Casimir bounds for Ni₄Mn₃ as a 7-site fragment of the triangular lattice

Sites 1, 3, 5, 6 are Ni²⁺ (s = 1); sites 2, 4, 7 are Mn²⁺ (s = 5/2). H = Σ J Sᵢ·Sⱼ over 7 bonds (model values, cm⁻¹):
J = 4 on 2–5, 3–4, 5–7
J = 2 on 1–2, 1–4, 4–6, 6–7
Bound E₀, the lowest of its 17,496 energies, by splitting H into solvable pieces.

Bounds are rounded outwards (lower ones down, upper ones up). Gaps, the slack and its shares come from the printed numbers.

If H is a sum of pieces, E₀ is at least the sum of their lowest eigenvalues. S(A) sums the spins on the sites A, so S(A)² = Σ s(s+1) + 2Σ Sᵢ·Sⱼ. Two such spins of sizes a and b, coupled to c (written a ⊗ b → c), have S(A)·S(B) = [c(c+1) − a(a+1) − b(b+1)]/2. Images are under (1 6)(2 7).

Minimizing each bond, E₀ ≥ −4×2×1×(5/2 + 1) − 3×4×1×(5/2 + 1) = −70. That would need S₁·S(2,4) = −2×3.5 = −7, below its minimum −6.

A star is a site with some of its neighbours. A linear program shares the couplings among stars:
  2 S₁·S(2,4) ≥ −2×1×(5 + 1) = −12; likewise S₆·S(4,7)
  4 S₅·S(2,7) ≥ −4×1×(5 + 1) = −24
  4 S₃·S₄ ≥ −4×1×(5/2 + 1) = −14
So E₀ ≥ −2×12 − 24 − 14 = −62.

Any state's mean energy bounds E₀ from above. A collinear state with 2, 4, 7 down satisfies every bond and gives −3×10 − 4×5 = −50. In a coupled state Sᵢ acts as gᵢS(A) (projection theorem), with g = 1 at first. Joining A to B adds the energy K times the product S(A)·S(B), where K = Σ J gᵢgⱼ over the bonds between them:
  Align S(1,6) to 2: g = 1/2.
  Align S(2,7) to 5: g = 1/2.
  S₃ with S₄, 1 ⊗ 5/2 → 3/2: product (3.75 − 2 − 8.75)/2 = −3.5, K = 4, energy −14; g scales by (2 − 3.5)/3.75 = −2/5 and 7/5.
  S(2,7) with S₅, 5 ⊗ 1 → 4: product (20 − 30 − 2)/2 = −6, K = 2×4×(1/2) = 4, energy −24; g scales by (30 − 6)/20 = 6/5 and −1/5.
  S(2,5,7) with S(3,4), 4 ⊗ 3/2 → 11/2: product (35.75 − 20 − 3.75)/2 = 6, K = 0, energy 0; g scales by (20 + 6)/35.75 = 8/11 and 3/11.
  S(1,6) with S(2,3,4,5,7), 2 ⊗ 11/2 → 7/2: product (15.75 − 6 − 35.75)/2 = −13, K = 2×2×(24/55)×(1/2) + 2×2×(21/55)×(1/2) = 18/11, energy −234/11.
So E₀ ≤ −14 − 24 − 234/11 = −652/11, with S = 7/2.

method | certified E₀ | relative gap to −60.691
7 bonds | ≥ −70.000 | 15%
+ 9 stars | ≥ −62.000 | 2.2%
+ mixtures of S(A)², S(B)², S(A)·S(B) (<0.1 s) | ≥ −62.000 | 2.2%
SDP, ⟨O†O⟩ ≥ 0 for O linear in the spins (13 moments, <0.1 s) | ≥ −83.667 | 38%
SDP, O quadratic (140 moments, <0.1 s) | ≥ −60.791 | 0.16%
collinear | ≤ −50.000 | 18%
coupled | ≤ −59.272 | 2.3%
diagonalization (blocks ≤ 342, 0.1 s) | −60.692 to −60.691 | 0

Uncertified ⟨Sᵢ·Sⱼ⟩, averaged over images, in the ground state (coupled state in brackets): −2.95 (−2.84) on 1–2, −2.83 (−2.48) on 1–4, −2.98 (−3.00) on 2–5, −3.45 (−3.50) on 3–4. The last split's slack, −60.691 + 62 = 1.309, divides among its pieces by how far their means in that state (from unrounded correlations) exceed their minima:
piece | mean | minimum | share with images
2 S₁·S(2,4) | −11.548 | −12 | 69%
4 S₃·S₄ | −13.79 | −14 | 16%
4 S₅·S(2,7) | −23.804 | −24 | 15%

Diagonalization finds S = 7/2 for the ground state. It puts other total spins, led by 5/2, above −56.363, so at least 4.328 cm⁻¹ higher.